Delsarte–Yudin bounds for 38 pure states on ℂP² with the Yukawa repulsion exp(−2.5r)/r

N = 38 pure states of a system with 3 levels act as classical particles. Unit vectors x and y have the distance r = √(1 − |⟨x,y⟩|²). The energy E sums exp(−2.5r)/r over all 703 pairs, and E₀ is its minimum.

Bounds are rounded outwards (lower ones down, upper ones up). Gaps come from the printed bounds, and shares of the gap are rounded so that they add up.

Write exp(−2.5r)/r as f(t), with t = |⟨x,y⟩|². The zonal polynomials of ℂP² are P₁ = (3t − 1)/2, P₂ = (10t² − 8t + 1)/3, P₃ = (35t³ − 45t² + 15t − 1)/4, P₄ = (126t⁴ − 224t³ + 126t² − 24t + 1)/5, P₅ = (462t⁵ − 1050t⁴ + 840t³ − 280t² + 35t − 1)/6, … By the addition theorem, each structure factor S_k = 1 + (1/19) Σ_pairs P_k(t) is a sum of squares. For h = Σ c_k P_k,
E = 722 c₀ − 19 h(1) + Σ_pairs (f − h) + 19 Σ_(k≥1) c_k S_k,
so E₀ ≥ 722 c₀ − 19 h(1) if h ≤ f and c₁, c₂, … ≥ 0.

Where should h touch f? The uniform moments are ⟨t^j⟩ = 1/3, 1/6, 1/10, 1/15, 1/21, … If S₁ to S_m vanished, a particle's 37 partners would have Σ t^j = 38⟨t^j⟩ − 1 = 35/3, 16/3, 14/5, 23/15, 17/21, … up to j = m. Rule m, the Gauss or Radau quadrature for these sums, puts w partners at each root t of a polynomial. As f's derivatives are nonnegative, its Hermite interpolant there is an h ≤ f. Each has c_k ≥ 0, and proves E₀ ≥ 19 Σ w f. The last column is the rule's own 1 + Σ w P_(m+1)(t), which no real configuration can make negative. All entries are calculated from the unrounded t and w.
m | polynomial | t (w) | f(t) | lower bound | S_(m+1)
1 | 111t − 35 | 0.315 (37) | 0.1527 | 107.3 | −5.5
2 | t(35t − 16) | 0 (11.48), 16/35 (25.52) | 0.08208, 0.2151 | 122.21 | −3.2
3 | 145t² − 98t + 10 | 0.125 (20.47), 0.551 (16.53) | 0.1032, 0.2792 | 127.813 | −0.22
4 | t(50t² − 35t + 4) | 0 (1.58), 0.144 (19.48), 0.556 (15.94) | 0.08208, 0.1069, 0.2838 | 127.998 | 3.1
At m = 5, 35t³ + 135t² − 105t + 11 has a root outside (0, 1). Rule 4 has S₆ = 1.1, S₇ = −0.61, S₈ = 1.8, S₉ = 0.93, S₁₀ = 1.4.

For an explicit h of degree 4, round the nodes to 0, 0.15, 0.15, 0.55, 0.55 (doubled where h is tangent). Calculated unrounded and shown to 6 decimals, f's divided differences are
order 0: 0.082085, 0.108216, 0.108216, 0.27865, 0.27865
order 1: 0.174206, 0.210377, 0.426086, 0.828846
order 2: 0.24114, 0.539273, 1.006899
order 3: 0.542059, 1.169067
order 4: 1.140015
h = 0.082085 + 0.174206t + 0.24114t(t − 0.15) + 0.542059t(t − 0.15)² + 1.140015t(t − 0.15)²(t − 0.55)
= 0.082085 + 0.136124t + 0.292275t² − 0.426953t³ + 1.140015t⁴
= 0.209478 + 0.423281 P₁ + 0.36272 P₂ + 0.182827 P₃ + 0.045239 P₄.
Here f − h = t(t − 0.15)²(t − 0.55)² f⁽⁵⁾(ξ)/120 ≥ 0, h(1) = 1.223545 and E₀ ≥ 127.99.

Rule 4 violates S₇ ≥ 0. Linear programs go further, with h ≤ f proved in interval arithmetic.
degree | k > 4 held at S_k ≈ 0 | nearest shells t (w) with w ≥ 0.01, uncertified | lower bound | next S_k ≤ −0.002 (k ≤ 18) | seconds
7 | 7 | 0.082 (9.38), 0.179 (11.91), 0.558 (15.71) | 128.023 | – | 0.09

The best of 1000 numerical descents has, numerically, 38 inequivalent sites, with t from 0.014 to 0.655. Its verified energy gives 128.023 ≤ E₀ ≤ 128.439. Random positions average 164.20, so the correlation energy (the amount that the upper bound saves) is 35.76. Relative to the correlation energy, the gap is 59% at degree 1, 17% at 2, 1.8% at 3, 1.2% at 4 and 1.2% at 7.

Of the remaining gap of 0.416, Σ (f − h) supplies 33.7% (all shares are uncertified, and from unrounded values). Here the trial's pairs are assigned to the relaxed optimum's nearest shell in t:
r | partners, relaxed | partners, trial | share of gap
0.665 | 15.7 | 16.21 | 31.7%
0.906 | 11.9 | 9.32 | 1.6%
0.958 | 9.38 | 11.47 | 0.4%
The S_k supply 66.3%. Forbidding P_k at degree 7 adds the last column to the relative gap. A 0 means zero within the solvers' tolerance.
k | c_k | relaxed S_k | trial S_k | share of gap | loss
1 | 0.427 | 0 | 5.7×10⁻⁵ | 0.1% | 171%
2 | 0.370 | 0 | 0.0028 | 4.8% | 50%
3 | 0.191 | 0 | 0.015 | 13.0% | 16%
4 | 0.0497 | 0 | 0.19 | 42.8% | 0.43%
5 | 0 | 3.1 | 2.9 | 0% | 0
6 | 0 | 0.78 | 0.63 | 0% | 0
7 | 0.00331 | 0 | 0.37 | 5.6% | 0.070%

No slack term can exceed the gap, so a ground state has every r ≥ 0.33 (by interval bounds on the last f − h; the trial's least is 0.587) and S₁ ≤ 0.416/(19c₁) ≤ 0.052.